Pairing of 28 active electrons in Hückel levels of a truncated icosahedron: quasi-spin bounds

Above a frozen core, the model keeps five levels (g_g+h_g, h_u, t_1u, t_1g, h_g) at ε = 0, 0.38, 1.14, 1.38, 2.3 (in model units), with room for 9, 5, 3, 3, 5 time-reversed pairs. Of the 28 electrons, one in h_u and one in t_1g stay unpaired (seniority 2), and their fixed energy 1.76 is left out. With p_j pairs in level j, and S₊ = Σ S_j₊ creating a pair in any state,
H = 0.76 p₂ + 2.28 p₃ + 2.76 p₄ + 4.6 p₅ − G S₊S₋, G = 0.05.
Bound the lowest energy E in this sector.

Bounds are rounded outwards (lower ones down, upper ones up), and the terms that go into them to the safe side. Gaps come from the printed numbers, unless stated otherwise.

Blocking leaves Ω = 9, 4, 3, 2, 5 places for 13 pairs. The levels are quasi-spins 9/2, 2, 3/2, 1, 5/2, with S_j₊S_j₋ = p_j(Ω_j − p_j + 1). The Fermi sea p = (9, 4, 0, 0, 0) gives E ≤ 3.04 − 0.05·(9·1 + 4·1) = 2.39. The total quasi-spin is ≤ 23/2, so its Casimir gives S₊S₋ ≤ 13·11 = 143 and E ≥ 3.04 − 0.05·143 = −4.11. The state φ that attains 143 fills each level to 13/23, and has energy (13/23)·38.4 − 7.15 ≤ 14.5544.

Cauchy–Schwarz. With weights w = 0.44, 0.31, 0.12, 0.06, 0.07 of sum 1, S₊S₋ ≤ Σ S_j₊S_j₋/w_j, so H ≥ Σ f_j(p_j) with convex f_j:
f₁ = −(0.05/0.44) p(10 − p), increments −1.0227, −0.7955, −0.5682, −0.3409, …, 0.7955
f₂ = 0.76 p − (0.05/0.31) p(5 − p), increments 0.1148, 0.4374, 0.7600, 1.0826
f₃ = 2.28 p − (0.05/0.12) p(4 − p), increments 1.0300, 1.8633, 2.6967
f₄ = 2.76 p − (0.05/0.06) p(3 − p), increments 1.0933, 2.7600
f₅ = 4.6 p − (0.05/0.07) p(6 − p), increments 1.0286, 2.4571, 3.8857, 5.3143, 6.7429
The 13 smallest increments end at 1.0286 (next: 1.0300) and give p = (9, 3, 0, 0, 1), so E ≥ −1.02273 + 1.31225 + 0 + 0 + 1.02857 ≥ 1.3180.

Barta. No off-diagonal element of H is positive, so E is at least the least local energy Hψ/ψ of any ψ > 0. With the amplitude Π x_j^p_j on each placement of the 13 pairs, Hψ/ψ = Σ 2ε_j p_j − G[13 + (Σ p_j/x_j)(Σ (Ω_j − p_j) x_j)]. For x = 1, 0.8187, 0.1494, 0.1494, 0.1413, the five lowest of the 325 fillings p and the highest are
(9, 4, 0, 0, 0): 3.04 − 0.05·(13 + 13.8858·1.4535) ≥ 1.3808
(8, 0, 3, 2, 0): 12.36 − 0.05·(13 + 41.46721·4.9813) ≥ 1.3819
(0, 3, 3, 2, 5): 37.64 − 0.05·(13 + 72.51726·9.8187) ≥ 1.3887
(3, 0, 3, 2, 5): 35.36 − 0.05·(13 + 71.85291·9.2748) ≥ 1.3889
(1, 2, 3, 2, 5): 36.88 − 0.05·(13 + 72.29581·9.6374) ≥ 1.3928
(4, 4, 0, 0, 5): 26.04 − 0.05·(13 + 44.2715·5.747) ≥ 12.6685
So E ≥ 1.3808.

Two-level pieces. Write H as a sum of four pieces, each with one step of the spectrum and a share of G, so that E is at least the sum of their minima. With q pairs above level k, a piece is tridiagonal in q, for two quasi-spins that Perron–Frobenius makes maximal.
k | piece | quasi-spins | q | lowest ≥
1 | 0.76 q − 0.004 S₊S₋ | 9/2, 7 | 4 to 13 | 2.81783
2 | 1.52 q − 0.042 S₊S₋ | 13/2, 5 | 0 to 10 | −1.00077
3 | 0.48 q − 0.0035 S₊S₋ | 8, 7/2 | 0 to 7 | −0.19243
4 | 1.84 q − 0.0005 S₊S₋ | 9, 5/2 | 0 to 5 | −0.03906
Piece 3 has diagonal (−0.182, 0.2455, 0.687, 1.1425, 1.612, 2.0955, 2.593, 3.1045) and off-diagonal −0.0035·(√364, √720, √990, √1120, √1080, √864, √490). Shifted by 0.19243, its pivots are 0.0104, 0.0104, 0.0324, 0.961, 1.79, 2.28, 2.78, 3.3 > 0.
Piece 4 has diagonal (−0.039, 1.7955, 3.632, 5.4705, 7.311, 9.1535) and off-diagonal −0.0005·(√390, √672, √792, √720, √450). Shifted by 0.03906, its pivots are 6.00×10⁻⁵, 0.210, 3.67, 5.51, 7.35, 9.2 > 0.
Summing all four, E ≥ 1.5855.

Pair vibrations (RPA). Close the lowest two levels, with 13 pairs and energy 3.04. Let b = S_j₋/√Ω_j above and S_j₊/√Ω_j below. Then b†b is at most the number of excitations and [b, b†] ≤ 1, so Bogoliubov's sum of squares for true bosons, if stable, still bounds H from below. The modes solve
9/z + 4/(z − 0.76) + 3/(2.28 − z) + 2/(2.76 − z) + 5/(4.6 − z) = 1/0.05.
At z = 1.31995 the left side is at most 6.818441 + 7.143495 + 3.124838 + 1.388841 + 1.524368 < 1/0.05, so this chemical potential is stable, and the roots below that are ≤ 0.34503 and 1.31995. Their shifts from the closed levels give the zero-point energy, so E ≥ 3.04 − (0.34503 − 0) − (1.31995 − 0.76) ≥ 2.1350.

The projected BCS state (S₁₊ + 0.69 S₂₊ + 0.043 S₃₊ + 0.032 S₄₊ + 0.016 S₅₊)¹³|blocked⟩/13! has a squared norm of about 0.0596, the t¹³ coefficient of (1 + t)⁹ (1 + 0.4761 t)⁴ (1 + 0.001849 t)³ (1 + 0.001024 t)² (1 + 0.000256 t)⁵. It has ⟨p⟩ ≈ 8.93, 3.93, 0.0880, 0.0327, 0.0206 and, from unrounded values, Σ 2ε_j⟨p_j⟩ ≤ 3.37368 and ⟨S₊S₋⟩ ≥ 23.511775, so E ≤ 3.37368 − 0.05·23.511775 ≤ 2.19810. Barta's least and greatest local energies Hψ/ψ for a converged ψ > 0 (325 components, 20 ms) give 2.18962 ≤ E ≤ 2.18963, with ⟨p⟩ ≈ 8.92, 3.92, 0.0993, 0.0366, 0.0229. That upper bound is a gain of 0.20037 on the sea, of which this projected state misses 4.2%.

The column G = 0.05 gives the gap from each lower bound above to 2.18963, as a share of that gain. The other two use their own gains, and retuned, unrounded bounds.
method | G = 0.0125 | G = 0.05 | G = 0.2 | time
Casimir | 20580% | 3144% | 126% | <1 ms
Cauchy–Schwarz | 2042% | 435% | 66% | 50 ms
Barta | 699% | 404% | 15% | 40 ms
two-level pieces | 108% | 302% | 12% | 0.1 s
bosons | 1.3% | 27% | 68% | 70 ms